Closed-form bounds for Clar's goblet in the Hubbard model

The molecule is C₃₈H₁₈, with the SMILES [CH]1C=Cc2cc3cccc4cc5c6cc7cccc8c7c7c9c(cccc9cc(c9cc1c2c(c34)c95)c67)[CH]8. Its 38 carbons, numbered in that order, have one π orbital each, and the 48 bonds are 1–2–…–35, 1–32, 4–33, 6–35, 10–35, 12–36, 13–37, 15–20, 19–38, 21–37, 22–27, 23–38, 29–37, 30–36 and 34–36. The Hamiltonian is H = −t Σ hᵢⱼ + U Σ nᵢ↑nᵢ↓, where hᵢⱼ = Σσ (c†ᵢσ cⱼσ + h.c.) hops along a bond. Here t = 1 and U = 1, so energies are in units of t.

We bracket E₀, the lowest energy of this finite lattice model with 38 π electrons, from the bond graph and its spectrum. Working figures are rounded, while bounds come from interval arithmetic.

Bounds are rounded outwards (lower ones down, upper ones up), and working figures to the nearest. Gaps and percentages come from the printed bounds.

The graph is bipartite, with the 19 atoms 1, 3, 5, 7, 9, 11, 13, 15, 17, 19, 21, 23, 25, 27, 29, 31, 33, 35 and 36 on one sublattice and 19 on the other, so by Lieb's theorem the ground state has spin 0. Its adjacency matrix A has two zero eigenvalues, and the others are ±x, with x = 2.7128, 2.5531, 2.2005, 2.1829, 2.1227, 1.7837, 1.6673, 1.5360, 1.5351, 1.3698, 1.3417, 1 (four times), 0.8937, 0.8410 and 0.3859. Dropping the repulsion gives E₀ ≥ −2Σx ≥ −54.253.

At half filling the repulsion equals 0.5Σ(nᵢ − 1)². Give each atom all of its repulsion and half of each hop. Its d neighbours act as one orbital with hopping √d/2, so that star's lowest energy is 0.25 − √(0.0625 + d). With 18 of degree 2 and 20 of degree 3, E₀ ≥ −18×1.1862 − 20×1.5000 = −51.3516.

Langer and Mattis's bound splits H − 9.5 by spin, into two copies of Tσ + 0.25Σsᵢ(nᵢσ − ½), where Tσ is one spin's hopping and sᵢ = 2nᵢ,−σ − 1 = ±1 is conserved. With s the diagonal matrix of those signs, each is at least −½tr√(A² + 0.0625 − 0.25(As + sA)). Changing sign on one sublattice reverses only the last term, so by concavity it can be dropped:
E₀ ≥ 9.5 − tr√(A² + 0.0625) ≈ 9.5 − 2(2.7243 + 2.5653 + 2.2147 + 2.1972 + 2.1374 + 1.8011 + 1.6859 + 1.5562 + 1.5553 + 1.3924 + 1.3648 + 4×1.0308 + 0.9280 + 0.8774 + 0.4598) − 2×0.25 = −46.1660, and the certified bound is E₀ ≥ −46.167.

Counting closed walks avoids the eigenvalues. From tr A² = 96, Jensen's inequality gives E₀ ≥ 9.5 − 38√(48/19 + 0.0625) ≥ −51.642. The graph has 48 bonds, 78 two-bond paths, 128 three-bond paths, 20 three-armed stars and 11 6-cycles, so tr A⁴ = 2×48 + 4×78 = 408 and tr A⁶ = 2×48 + 12×78 + 6×128 + 12×20 + 12×11 = 2172. The Gauss rule with these moments of y = x² has nodes at the roots of 262y² − 1807y + 1752, 1.167 and 5.730, with weights 26.680 and 11.320. It can only overestimate √(y + 0.0625), whose fourth derivative is negative, so E₀ ≥ −47.329, which recovers 79% of the 5.475 that Jensen lost.

For upper bounds, let the two spins fill the negative levels of −A with opposite staggered potentials ±Δ. At Δ = 0.05, with ω = √(x² + Δ²), each eigenvalue ±x contributes −x²/ω to the hopping energy and Δ/ω to the total staggered moment.

x | eigenvalues | ω | x²/ω | Δ/ω
2.7128 | 2 | 2.7133 | 2.7123 | 0.0184
2.5531 | 2 | 2.5536 | 2.5526 | 0.0196
2.2005 | 2 | 2.2011 | 2.1999 | 0.0227
2.1829 | 2 | 2.1835 | 2.1823 | 0.0229
2.1227 | 2 | 2.1233 | 2.1221 | 0.0235
1.7837 | 2 | 1.7844 | 1.7830 | 0.0280
1.6673 | 2 | 1.6680 | 1.6666 | 0.0300
1.5360 | 2 | 1.5368 | 1.5352 | 0.0325
1.5351 | 2 | 1.5359 | 1.5343 | 0.0326
1.3698 | 2 | 1.3707 | 1.3689 | 0.0365
1.3417 | 2 | 1.3426 | 1.3408 | 0.0372
1.0000 | 8 | 1.0012 | 0.9988 | 0.0499
0.8937 | 2 | 0.8951 | 0.8923 | 0.0559
0.8410 | 2 | 0.8425 | 0.8395 | 0.0593
0.3859 | 2 | 0.3891 | 0.3827 | 0.1285
0.0000 | 2 | 0.0500 | 0.0000 | 1.0000

The hopping energy is −54.2154, and the moment per atom is m = 0.09196. Each atom's double occupancy is (1 − mᵢ²)/4, and uneven moments only lower the total, so this spin-density wave's repulsion is at most 9.5(1 − m²) ≈ 9.4197, and E₀ ≤ −44.795. A self-consistent unrestricted determinant reaches −44.846, with |n↑ − n↓| = 0.30 (5, 38), 0.18 (3, 7, 18, 24), 0.17 (1, 9, 16, 26), 0.10 (11, 14, 28, 31), 0.07 (36, 37), 0.04 (2, 4, 6, 8, 17, 19, 23, 25), 0.03 (12, 13, 20, 22, 29, 30, 33, 35) and 0.02 (10, 15, 21, 27, 32, 34) on the atoms in brackets.

A product of singlets puts the six-electron ground state on the hexagons {1, 2, 3, 4, 32, 33}, {6, 7, 8, 9, 10, 35}, {13, 14, 15, 20, 21, 37} and {22, 23, 24, 25, 26, 27} (at most −6.6011 each) and the two-electron one on 11–12, 16–17, 18–19, 28–29, 30–31 and 34–36 (0.5 − √4.25 = −1.5616 each), and leaves one electron on each of atoms 5 and 38. The other 18 bonds average to zero, so E₀ ≤ −35.773.

With the unrestricted determinant, −46.167 ≤ E₀ ≤ −44.846, a gap of 2.9% of that state's binding energy from separate atoms. The ground state is also a trial state at any other U′, with energy E₀ + (U′ − 1)D, where D = Σ⟨nᵢ↑nᵢ↓⟩. Langer and Mattis's bound is −54.253 at U′ = 0 and −36.991 at U′ = 2.5, so (−36.991 + 44.846)/1.5 ≤ D ≤ (−44.846 + 54.253)/1. The mean double occupancy D/38 therefore lies between 0.137 and 0.248.